Three proposed lower bounds for 5 electrons (4 up, 1 down) in a 3D trap

In the 3D continuum and in oscillator units, 5 electrons (4 up, 1 down) have H = Σ (pᵢ² + rᵢ²)/2 + Σ 6/rᵢⱼ, with ten pairs. E is the lowest energy.
Test these claims.
(a) Use 1/r ≥ 3/(2·3.4) − r²/(2·3.4³). An antisymmetric state of 5 fermions needs 5 quanta, so E ≥ 3/2 + 11·√(1 − 30/3.4³) + 90/3.4.
(b) Add a neutralizing ball of radius 3.4. The field's energy is positive, so Σ 1/rᵢⱼ ≥ 0.9·5²/3.4 − Σ rᵢⱼ²/(2·3.4³), and E ≥ 3/2 + 9·√(1 − 30/3.4³) + 135/3.4.
(c) Keep 0.2 of the trap with the kinetic energy, which scales the energy without repulsion, 21/2, and 0.8 with the repulsion, for a classical minimum: E ≥ (21/2)·√0.2 + 0.8^(1/3)·90/30^(1/3).

Final and intermediate bounds are rounded outwards (lower ones down, upper ones up) unless marked otherwise, with their coefficients rounded in the safe direction. Gaps come from the printed bounds.

1. A determinant. Fill the unit oscillator's orbitals, labelled by Cartesian quanta: (0,0,0) (1,0,0) (0,1,0) (0,0,1) for spin up; (0,0,0) for spin down. The pair distribution follows from the form factors ⟨a|e^(ik·r)|b⟩, quoted without e^(−x/2), where x = k²/2. Each mode contributes the Laguerre polynomial Lₙ(y) on the diagonal, and the squared modulus (m!/n!)y^(n−m)[Lₘ^(n−m)(y)]² between m < n quanta, with y half the square of that component of k. The squared form factors between different orbitals average to x/3 for (0,0,0)(1,0,0), (0,0,0)(0,1,0), (0,0,0)(0,0,1); x²/15 for (1,0,0)(0,1,0), (1,0,0)(0,0,1), (0,1,0)(0,0,1).
Averaged over directions, the square of the diagonal form factors' sum is 25 − 10x + x².
Exchange removes the sum of all squared moduli, 4 + x² (spin up) and 1 (spin down).
Halving the rest, Σ⟨e^(ik·rᵢⱼ)⟩ = (10 − 5x)e^(−x). By Fourier transformation, xʲe^(−x) adds to ⟨rˢ⟩ the Gaussian's value times (−s/2)(1 − s/2)…(j − 1 − s/2).
In Σ⟨1/rᵢⱼ⟩ the powers of x count as 1, 1/2 times √(2/π), which gives (10 − 5/2)·√(2/π) ≤ 5.9842.
No particle can lose a quantum, so the centre of mass is in its ground state, and the relative motion has the oscillator energy 3 + 6 = 9, half of it kinetic.

2. The upper bound. Stretching only the relative coordinates by t gives ⟨H⟩ ≤ 3/2 + 9/(2t²) + 9t²/2 + 35.906/t. At t = 1.66, E ≤ 37.17.

3. A bound that holds. 1/r is convex in r², so 1/r ≥ 3/(2d) − r²/(2d³) for any d > 0, which leaves a solvable oscillator. The sum of rᵢⱼ² is the particle number times the sum of squared distances from the centre of mass, so only the relative modes soften, to a frequency Ω. Here Ω² = 1 − 30/d³ and the constant is 90/d. Filling shells, the relative modes give at least 9Ω. At and near the optimized d:
d = 3.3: Ω = √(1 − 30/3.3³) ≥ 0.4064 and E ≥ 3/2 + 9·0.4064 + 90/3.3 ≥ 32.43
d = 4.1: Ω = √(1 − 30/4.1³) ≥ 0.7514 and E ≥ 3/2 + 9·0.7514 + 90/4.1 ≥ 30.21

4. The claims.
(a) comes to about 33.32, which the bounds here don't decide. The argument fails. The spatial function is antisymmetric only within the 4 up and the 1 down, which needs three quanta.
(b) comes to 45.58 (rounded down), and is false: the trial state lies at least 8.41 below it. The field's energy includes each electron's own, which has to be made finite by smearing and then subtracted. With balls, that takes off at least 0.9·5^(4/3)/3.4.
(c) comes to 31.58 (rounded down), and is sound. The trap is at least Σ rᵢⱼ²/10, and each of the 10 terms 0.8r²/10 + 6/r is bounded by its own minimum.

Result: 32.43 ≤ E ≤ 37.17. Relative to the trial energy's rise above the free level, 37.17 − 21/2 = 26.67, the gaps are 17.8% (tangent) and 21.0% (claim (c)).